A Schur complement for the quantum dimer model on a graph of eight sites and eleven bonds

The bonds ⟨ij⟩ are 1–2, 1–3, 2–4, 2–5, 3–5, 3–6, 4–6, 4–7, 5–8, 6–8, 7–8. The states are the coverings of all sites by disjoint bonds. Each way of re-pairing two dimers has amplitude −t, and adds v to the energy of the covering that allows it. Enclose the lowest eigenvalue E₀ for
  (a) t = 3; v = −2
  (b) t = 1; v = 2
  (c) t = 3; v = 1
  (d) t = 1; v = −3

Bounds, including intermediate ones, are rounded outwards (lower ones down, upper ones up). Percentages come from the rounded numbers as printed.

(a) No off-diagonal element is positive, so by Perron–Frobenius some ground state is nonnegative and has every symmetry. Up to the site permutation (1 7)(2 4)(3 8)(5 6), the amplitudes (with their weights) are ψ₁ on [1–2 3–5 4–6 7–8] (2), ψ₂ on [1–2 3–5 4–7 6–8] (1), ψ₃ on [1–2 3–6 4–7 5–8] (1), ψ₄ on [1–3 2–5 4–6 7–8] (1). The weight w counts the configurations that share an amplitude. H is symmetric for the squared norm Σ wψ², and ⟨H⟩ = Σ wψ(Hψ)/Σ wψ². On the amplitudes, H acts as
  (Hψ)₁ = −4ψ₁ − 3ψ₂ − 3ψ₄
  (Hψ)₂ = −6ψ₁ − 6ψ₂ − 3ψ₃
  (Hψ)₃ = −3ψ₂ − 2ψ₃
  (Hψ)₄ = −6ψ₁ − 4ψ₄

Single out ψ₂, which has the lowest diagonal entry. Call its index a, and write Hₐₖ for the coefficient of ψₖ in (Hψ)ₐ. The block Q of the other amplitudes has no positive off-diagonal element. So for any positive vector u, it exceeds the diagonal matrix of the ratios dₖ = (Qu)ₖ/uₖ by a sum of squares. Eliminating those amplitudes then proves H ≥ E, if E is below every dₖ and Σₖ HₐₖHₖₐ/(dₖ − E) ≤ Hₐₐ − E. With u = (1, …, 1) the ratios are −7, −2, −10, and E = −11.24 passes:
  18/(−7 + 11.24) + 9/(−2 + 11.24) ≤ 5.2194 ≤ −6 + 11.24 = 5.24.

With u = (8, 4, 7) the ratios are −53/8, −2, −76/7, and E = −11.06 passes:
  18/(−53/8 + 11.06) + 9/(−2 + 11.06) ≤ 5.0521 ≤ −6 + 11.06 = 5.06.

For an upper bound, ψ = (6, 9, 3, 5) has Hψ = (−66, −99, −33, −56) and ⟨H⟩ = (−792 − 891 − 99 − 280)/(72 + 81 + 9 + 25) = −2062/187 ≤ −11.0267. Second-order perturbation theory, Hₐₐ − Σₖ HₐₖHₖₐ/(Hₖₖ − Hₐₐ), gives −6 − 9 − 9/4 = −17.25, provably too low.

Hence −11.06 ≤ E₀ ≤ −11.0267, a gap of 0.66% of the trial energy's depth below the best unsymmetrized configuration (at −6). Numerically (uncertified) E₀ ≈ −11.0274, so the lower bound has 98% of the slack.

(b) Now
  (Hψ)₁ = 4ψ₁ − ψ₂ − ψ₄
  (Hψ)₂ = −2ψ₁ + 6ψ₂ − ψ₃
  (Hψ)₃ = −ψ₂ + 2ψ₃
  (Hψ)₄ = −2ψ₁ + 4ψ₄

Single out ψ₃. With u = (1, …, 1) the ratios are 2, 4, 2, and E = 1.58 passes:
  1/(4 − 1.58) ≤ 0.4133 ≤ 2 − 1.58 = 0.42.

With u = (3, 4, 3) the ratios are 5/3, 9/2, 2, and E = 1.64 passes:
  1/(9/2 − 1.64) ≤ 0.3497 ≤ 2 − 1.64 = 0.36.

For an upper bound, ψ = (6, 9, 26, 5) has Hψ = (10, 16, 43, 8) and ⟨H⟩ = (120 + 144 + 1118 + 40)/(72 + 81 + 676 + 25) = 711/427 ≤ 1.6652. Second-order perturbation theory gives 2 − 1/4 = 1.75, provably too high.

Hence 1.64 ≤ E₀ ≤ 1.6652, a gap of 7.5% of the trial energy's depth below the best unsymmetrized configuration (at 2). Numerically E₀ ≈ 1.6647, so the lower bound has 98% of the slack.

(c) Now
  (Hψ)₁ = 2ψ₁ − 3ψ₂ − 3ψ₄
  (Hψ)₂ = −6ψ₁ + 3ψ₂ − 3ψ₃
  (Hψ)₃ = −3ψ₂ + ψ₃
  (Hψ)₄ = −6ψ₁ + 2ψ₄

Single out ψ₃. With u = (1, …, 1) the ratios are −4, −3, −4, and E = −4.61 passes:
  9/(−3 + 4.61) ≤ 5.5901 ≤ 1 + 4.61 = 5.61.

For an upper bound, ψ = (8, 9, 5, 8) has Hψ = (−35, −36, −22, −32) and ⟨H⟩ = (−560 − 324 − 110 − 256)/(128 + 81 + 25 + 64) = −625/149 ≤ −4.1946. Second-order perturbation theory gives 1 − 9/2 = −3.5, provably too high.

Hence −4.61 ≤ E₀ ≤ −4.1946, a gap of 8.0% of the trial energy's depth below the best unsymmetrized configuration (at 1). Numerically E₀ ≈ −4.1975, so the lower bound has over 99% of the slack.

(d) Now
  (Hψ)₁ = −6ψ₁ − ψ₂ − ψ₄
  (Hψ)₂ = −2ψ₁ − 9ψ₂ − ψ₃
  (Hψ)₃ = −ψ₂ − 3ψ₃
  (Hψ)₄ = −2ψ₁ − 6ψ₄

Single out ψ₂. With u = (1, …, 1) the ratios are −7, −3, −8, and E = −9.85 passes:
  2/(−7 + 9.85) + 1/(−3 + 9.85) ≤ 0.8478 ≤ −9 + 9.85 = 0.85.

With u = (4, 2, 3) the ratios are −27/4, −3, −26/3, and E = −9.81 passes:
  2/(−27/4 + 9.81) + 1/(−3 + 9.81) ≤ 0.8005 ≤ −9 + 9.81 = 0.81.

For an upper bound, ψ = (4, 13, 2, 2) has Hψ = (−39, −127, −19, −20) and ⟨H⟩ = (−312 − 1651 − 38 − 40)/(32 + 169 + 4 + 4) = −2041/209 ≤ −9.7655. Second-order perturbation theory gives −9 − 2/3 − 1/6 ≈ −9.833, provably too low.

Hence −9.81 ≤ E₀ ≤ −9.7655, a gap of 5.8% of the trial energy's depth below the best unsymmetrized configuration (at −9). Numerically E₀ ≈ −9.7660, so the lower bound has 99% of the slack.